# Completing a square for each off-diagonal term: one C–N π bond and one unpaired electron of CN at 2.35 Å

CN, with its nuclei 2.35 Å apart along z. We keep 3 electrons in 3 localized ROHF/cc-pVDZ orbitals of the doublet, and freeze the other 10. Filled in the mean field: 1 = πy(C–N). Half filled: 2 = pz(C). Empty: 3 = πy*(C–N).

H = Σ h_pq E_pq + ½ Σ (pq|rs) (E_pq E_rs − δ_qr E_ps), where E_pq = a†_p↑ a_q↑ + a†_p↓ a_q↓. It is defined by these rounded integrals, in units of 10 millihartree, with h_pq = h_qp and (pq|rs) = (qp|rs) = (rs|pq). Any others are zero.
h11 = −113, h22 = −110, h33 = −106, h13 = 3
(11|11) = 52, (11|22) = 28, (11|33) = 32, (22|22) = 61, (22|33) = 50, (33|33) = 51
(12|12) = 1, (13|13) = 11, (23|23) = 3
(11|13) = −12, (22|13) = 10, (33|13) = 8
(12|23) = 1

Proved bounds are rounded outwards, the gaps between them come from the printed numbers, and a number after “at most” is rounded up. Means, estimates and other approximate numbers below are rounded one at a time, so a list of them can miss its exact total in the last digit, and one that shows as zero may just be small. The bounds and gains that are used to compare choices come from unrounded coefficients, so a proof with rounded ones can differ from them. Choices that are combined are tuned again together, so their gains do not simply add.

The aim is to bound the lowest energy E with two up and one down electron from below, by using the Cauchy–Schwarz inequality to trade every term that moves electrons for terms that only count them.

## A trial state

H is small enough to diagonalize numerically, so we use the ground state and its energy to choose a short trial state, allowing up to nine configurations and 30 determinants in all. For an upper bound, mix these configurations, where |2↑0⟩ means a†_1↑ a†_1↓ a†_2↑ acting on the vacuum, and so on:
φ1 = |2↑0⟩
φ2 = |0↑2⟩
φ3 = |↑↑↓⟩ + |↑↓↑⟩ − 2|↓↑↑⟩
The determinant |2↑0⟩ has the energy −2·113 − 110 + 52 + 2·28 − 1 = −229. By the Slater–Condon rules, the lower triangle of ⟨φi|H + 229|φj⟩ is
φ1: 0
φ2: 11, 55
φ3: 0, −63, 78
Take ψ = 50 φ1 − 23 φ2 − 13 φ3. Then ⟨ψ|H + 229|ψ⟩ = −20697 and ⟨ψ|ψ⟩ = 4043, so E ≤ −229 − 20697/4043 ≤ −234.11.

## The terms to pay for

Write a1 = a_1↑ and b1 = a_1↓, x1 = a1†a1 and y1 = b1†b1 for their occupations, x1′ = 1 − x1, and so on. Let D be the part of H that is diagonal in these occupations. Measured from −229, D has the values
|↑↓↑⟩ −1, |2↑0⟩ 0, |20↑⟩ 2, |↓↑↑⟩ 7, |↑02⟩ 8, |↑↑↓⟩ 9, |↑20⟩ 12, |0↑2⟩ 55, |02↑⟩ 61

The amplitude of a single hop can depend on the other occupations. Wherever the hop can act, we can rewrite it by using x + x′ = 1 and the fixed numbers of electrons: the x′ add up to 1 and the y add up to 1. We choose the form whose pieces will be cheapest, which usually means factors that are rarely 1 in ψ:
a3†a1: 3 − 12 y1 + 9 x2 + 10 y2 + 8 y3 becomes 22 y2 + 20 y3
b3†b1: 3 − 12 x1 + 10 x2 + 9 y2 + 8 x3 becomes 21 x1′ − x2′ + x3′

The rest of H is then Σ t (X + X†), with these terms.

| term | X | t | 2t ⟨X⟩ in ψ |
| --- | --- | --- | --- |
| 1 | a1†b2†b1a2 | 1 | 0.17 |
| 2 | a1†b3†b2a2 | 1 | 0.00 |
| 3 | a3†b1†b2a2 | 1 | 0.00 |
| 4 | a1†b3†b1a3 | 11 | 1.84 |
| 5 | a2†b2†b1a1 | 1 | 0.00 |
| 6 | a2†b3†b2a1 | 1 | −0.15 |
| 7 | a3†b2†b1a2 | 1 | −0.32 |
| 8 | a2†b3†b2a3 | 3 | −0.25 |
| 9 | a3†b3†b1a1 | 11 | −6.26 |
| 10 | a3†b3†b2a2 | 3 | 0.00 |
| 11 | y2a3†a1 | 22 | 0.00 |
| 12 | y3a3†a1 | 20 | −2.96 |
| 13 | x1′b3†b1 | 21 | −6.21 |
| 14 | x2′b3†b1 | −1 | 0.00 |
| 15 | x3′b3†b1 | 1 | 0.32 |

## Choosing how to factor each term

If X = ±A†B, and α and β are positive with αβ ≥ t², then
α A†A + β B†B + t (X + X†) = (αA ± tB)†(αA ± tB)/α + (β − t²/α) B†B ≥ 0.
So the term can be traded for −α A†A − β B†B, which is diagonal. In a state where these two have the means p and q, the best ratio is α/β = q/p, and the trade costs 2|t| √(pq). We want the factoring with the smallest pq, among those with at most two fermion operators in each factor. To estimate p and q, use ψ, adding 0.001 to the probability of every determinant, without normalizing again, so that none is free.

Term 8, a2†b3†b2a3:
(b3a2)†(b2a3): ⟨x2y3⟩ ≈ 0.1746 and ⟨x3y2⟩ ≈ 0.0438, which costs about 0.52
−(b2†a2)†(b3†a3): ⟨x2y2′⟩ ≈ 0.962 and ⟨x3y3′⟩ ≈ 0.213, which costs about 2.72
(a3†a2)†(b3†b2): ⟨x2x3′⟩ ≈ 0.6632 and ⟨y2y3′⟩ ≈ 0.0448, which costs about 1.03
(b2†b3)†(a2†a3): ⟨y2′y3⟩ ≈ 0.176 and ⟨x2′x3⟩ ≈ 0.045, which costs about 0.53
−(a3†b3)†(a2†b2): ⟨x3′y3⟩ ≈ 0.043 and ⟨x2′y2⟩ ≈ 0.043, which costs about 0.26
(a3†b2†)†(a2†b3†): ⟨x3′y2′⟩ ≈ 0.662 and ⟨x2′y3′⟩ ≈ 0.044, which costs about 1.02
Take −(a3†b3)†(a2†b2).

Term 9, a3†b3†b1a1:
(b3a3)†(b1a1): ⟨x3y3⟩ ≈ 0.133 and ⟨x1y1⟩ ≈ 0.620, which costs about 6.32
−(b1†a3)†(b3†a1): ⟨x3y1′⟩ ≈ 0.177 and ⟨x1y3′⟩ ≈ 0.664, which costs about 7.54
(a1†a3)†(b3†b1): ⟨x1′x3⟩ ≈ 0.301 and ⟨y1y3′⟩ ≈ 0.789, which costs about 10.72
(b1†b3)†(a3†a1): ⟨y1′y3⟩ ≈ 0.1756 and ⟨x1x3′⟩ ≈ 0.6632, which costs about 7.51
−(a1†b3)†(a3†b1): ⟨x1′y3⟩ ≈ 0.132 and ⟨x3′y1⟩ ≈ 0.619, which costs about 6.29
(a1†b1†)†(a3†b3†): ⟨x1′y1′⟩ ≈ 0.133 and ⟨x3′y3′⟩ ≈ 0.620, which costs about 6.32
Take −(a1†b3)†(a3†b1).

Term 11, y2a3†a1:
(b2a3)†(b2a1): ⟨x3y2⟩ ≈ 0.0438 and ⟨x1y2⟩ ≈ 0.0438, which costs about 1.93
−(a1†b2)†(a3†b2): ⟨x1′y2⟩ ≈ 0.001 and ⟨x3′y2⟩ ≈ 0.001, which costs about 0.04
(y2)†(a3†a1): ⟨y2⟩ ≈ 0.0448 and ⟨x1x3′⟩ ≈ 0.6632, which costs about 7.58
(a1†a3)†(y2): ⟨x1′x3⟩ ≈ 0.3010 and ⟨y2⟩ ≈ 0.0448, which costs about 5.11
Take −(a1†b2)†(a3†b2).

Term 13, x1′b3†b1:
(a1†b3)†(a1†b1): ⟨x1′y3⟩ ≈ 0.132 and ⟨x1′y1⟩ ≈ 0.168, which costs about 6.25
−(a1†b1†)†(a1†b3†): ⟨x1′y1′⟩ ≈ 0.133 and ⟨x1′y3′⟩ ≈ 0.169, which costs about 6.30
(x1′)†(b3†b1): ⟨x1′⟩ ≈ 0.3010 and ⟨y1y3′⟩ ≈ 0.7886, which costs about 20.46
(b1†b3)†(x1′): ⟨y1′y3⟩ ≈ 0.1756 and ⟨x1′⟩ ≈ 0.3010, which costs about 9.66
Take (a1†b3)†(a1†b1).

## Balancing the squares

Factor the other terms by the same rule. The bound will be the lowest value of what is left of D, so no determinant may be lowered too far. Each proof is tuned with a small margin for rounding and a slight preference for small α and β, which can lower its bound a little. With the ratios that suit ψ, |↑↑↓⟩ would be left at about −54.7. Shifting the ratios numerically, to make the lowest value as high as possible, gives these.

| term | t | X | α A†A | β B†B | slack in ψ |
| --- | --- | --- | --- | --- | --- |
| 1 | 1 | −(a2†b2)†(a1†b1) | 3.2 x2′y2 | 0.32 x1′y1 | 0.35 |
| 2 | 1 | −(a2†b3)†(a1†b2) | x2′y3 | x1′y2 | 0.00 |
| 3 | 1 | −(a2†b1)†(a3†b2) | x2′y1 | x3′y2 | 0.00 |
| 4 | 11 | −(a3†b3)†(a1†b1) | 11.4 x3′y3 | 10.62 x1′y1 | 4.09 |
| 5 | 1 | −(a1†b2)†(a2†b1) | x1′y2 | x2′y1 | 0.00 |
| 6 | 1 | −(a1†b3)†(a2†b2) | 0.5 x1′y3 | 2 x2′y2 | 0.00 |
| 7 | 1 | −(a2†b2)†(a3†b1) | 1.5 x2′y2 | 0.67 x3′y1 | 0.16 |
| 8 | 3 | −(a3†b3)†(a2†b2) | 0.97 x3′y3 | 9.34 x2′y2 | 0.18 |
| 9 | 11 | −(a1†b3)†(a3†b1) | 8.35 x1′y3 | 14.5 x3′y1 | 3.80 |
| 10 | 3 | −(a2†b3)†(a3†b2) | 3 x2′y3 | 3 x3′y2 | 0.00 |
| 11 | 22 | −(a1†b2)†(a3†b2) | 22 x1′y2 | 22 x3′y2 | 0.00 |
| 12 | 20 | −(a1†b3)†(a3†b3) | 30.1 x1′y3 | 13.29 x3′y3 | 1.54 |
| 13 | 21 | (a1†b3)†(a1†b1) | 33 x1′y3 | 13.37 x1′y1 | 0.34 |
| 14 | −1 | (a2†b3)†(a2†b1) | x2′y3 | x2′y1 | 0.00 |
| 15 | 1 | (a3†b3)†(a3†b1) | 0.53 x3′y3 | 1.9 x3′y1 | 1.52 |

What is left of D is
|↑↓↑⟩ −17.04, |2↑0⟩ −17.07, |20↑⟩ −1, |↓↑↑⟩ −17.31, |↑02⟩ 3, |↑↑↓⟩ −17.19, |↑20⟩ −14, |0↑2⟩ −16.95, |02↑⟩ 37
Its lowest value gives E ≥ −229 − 17.31 = −246.31. That is at most 12.20 below the upper bound. The slacks in the table account for 11.98, and determinants that are left above the lowest for 0.21. Rounding accounts for the remaining 0.01.

## Looking for better squares

No ratios can do much better with these squares, because they can't rule out a mixture of determinants with about these probabilities, in which the terms lower the energy by as much as the squares allow:
|↑↓↑⟩ 0.036, |2↑0⟩ 0.087, |↓↑↑⟩ 0.378, |↑↑↓⟩ 0.347, |0↑2⟩ 0.152
These are rounded, and any under 0.000001 are left out, so they may not add up to exactly 1.

A new square can help only if it rules that mixture out.
- Another factoring can help only if its pq is smaller for the mixture.
- Putting 1 = a†a + aa† between A† and B, for any spin orbital, gives factors with one more fermion operator, which lower fewer determinants.
- A square of two products lets its term lower the energy, whatever its sign in ψ. If the term doesn't really lower the energy, add a third product that cancels the other two on ψ. Its cross terms change other terms' coefficients.

For each term, we scan all the other factorings, and all the ways to insert 1 just once in its present factoring, to find which cost least for the mixture. We also scan the terms' factors for a third product that cancels well. The candidates are the most promising few of each kind, judged by their costs and by the terms' signs in ψ.

With the best unrounded ratios, the squares so far give about −246.17. Here are the candidates that the scan picks, with costs from the unrounded probabilities, and each with the rise from that when all the ratios are balanced again (computed, not proved).
1. Factor some of term 2 as (b3a1)†(b2a2). Its cost for the mixture goes from 0.00 to 0.00. Rise: 0.00.
2. Factor some of term 3 as (b1a3)†(b2a2). Its cost for the mixture goes from 0.00 to 0.00. Rise: 0.00.
3. Square a3†b3 − a1†b1 − 1.7 a1†b3 for term 4. That term's full cost for the mixture is 7.97, and it contributes 1.84 in ψ. Rise: 10.31.
4. Square a1†b3 − a3†b3 + 0.38 a1†b1 for term 12. That term's full cost for the mixture is 9.19, and it contributes −2.96 in ψ. Rise: 4.42.
5. Square a1†b3 + a1†b1 + 0.23 a2†b2 for term 13. That term's full cost for the mixture is 10.06, and it contributes −6.21 in ψ. Rise: 0.00.
We add them in turn, largest rise first, and keep up to four that each gain more than 0.03 plus 6% of the gap to the upper bound, both alone and on top of those already kept. If together they close less than 15% of that gap, we keep none.
Take candidate 3, for a bound of about −235.86.

We scan again, and try five candidates, but none raises the bound by as much as 0.01 (computed, not proved).

## The improved proof

With |A|² = A†A, subtract
11|a3†b3 − a1†b1 − 1.7 a1†b3|², which takes 11 x3′y3 + 11 x1′y1 + 31.79 x1′y3 from D
That leaves t = 0 for term 4, t = 1.3 for term 12 and t = 2.3 for term 13.

| term | t | X | α A†A | β B†B | slack in ψ |
| --- | --- | --- | --- | --- | --- |
| 1 | 1 | −(a2†b2)†(a1†b1) | 0.85 x2′y2 | 1.18 x1′y1 | 0.40 |
| 2 | 1 | −(a2†b3)†(a1†b2) | x2′y3 | x1′y2 | 0.00 |
| 3 | 1 | −(a2†b1)†(a3†b2) | 1.3 x2′y1 | 0.77 x3′y2 | 0.00 |
| 5 | 1 | −(a1†b2)†(a2†b1) | x1′y2 | x2′y1 | 0.00 |
| 6 | 1 | −(a1†b3)†(a2†b2) | 1.6 x1′y3 | 0.63 x2′y2 | 0.09 |
| 7 | 1 | −(a2†b2)†(a3†b1) | 1.2 x2′y2 | 0.84 x3′y1 | 0.25 |
| 8 | 3 | −(a3†b3)†(a2†b2) | 2.87 x3′y3 | 3.14 x2′y2 | 0.00 |
| 9 | 11 | −(a1†b3)†(a3†b1) | 22.9 x1′y3 | 5.29 x3′y1 | 0.01 |
| 10 | 3 | −(a2†b3)†(a3†b2) | 4.13 x2′y3 | 2.18 x3′y2 | 0.00 |
| 11 | 22 | −(a1†b2)†(a3†b2) | 30.3 x1′y2 | 15.98 x3′y2 | 0.00 |
| 12 | 1.3 | −(a1†b3)†(a3†b3) | 2.2 x1′y3 | 0.77 x3′y3 | 0.13 |
| 13 | 2.3 | (a1†b3)†(a1†b1) | 3.16 x1′y3 | 1.68 x1′y1 | 0.01 |
| 14 | −1 | (a2†b3)†(a2†b1) | x2′y3 | x2′y1 | 0.00 |
| 15 | 1 | (a3†b3)†(a3†b1) | 1.22 x3′y3 | 0.82 x3′y1 | 0.88 |

What is left of D is
|↑↓↑⟩ −6.82, |2↑0⟩ −6.95, |20↑⟩ −1.3, |↓↑↑⟩ −6.86, |↑02⟩ 1.87, |↑↑↓⟩ −6.86, |↑20⟩ −6.93, |0↑2⟩ −6.65, |02↑⟩ 28.7
Its lowest value gives E ≥ −229 − 6.95 = −235.95. That is at most 1.84 below the upper bound. The slacks in the table account for 1.77, the squares of three products for 0.00, and determinants that are left above the lowest for 0.06. Rounding accounts for the remaining 0.01.

## Result

So −235.95 ≤ E ≤ −234.11 is proved for this Hamiltonian. The window is 1.84 wide (about 18 millihartree), against the 4.11 by which the upper bound lies below the lowest determinant. Diagonalizing in floating point gives E ≈ −234.18, which isn't part of the proof.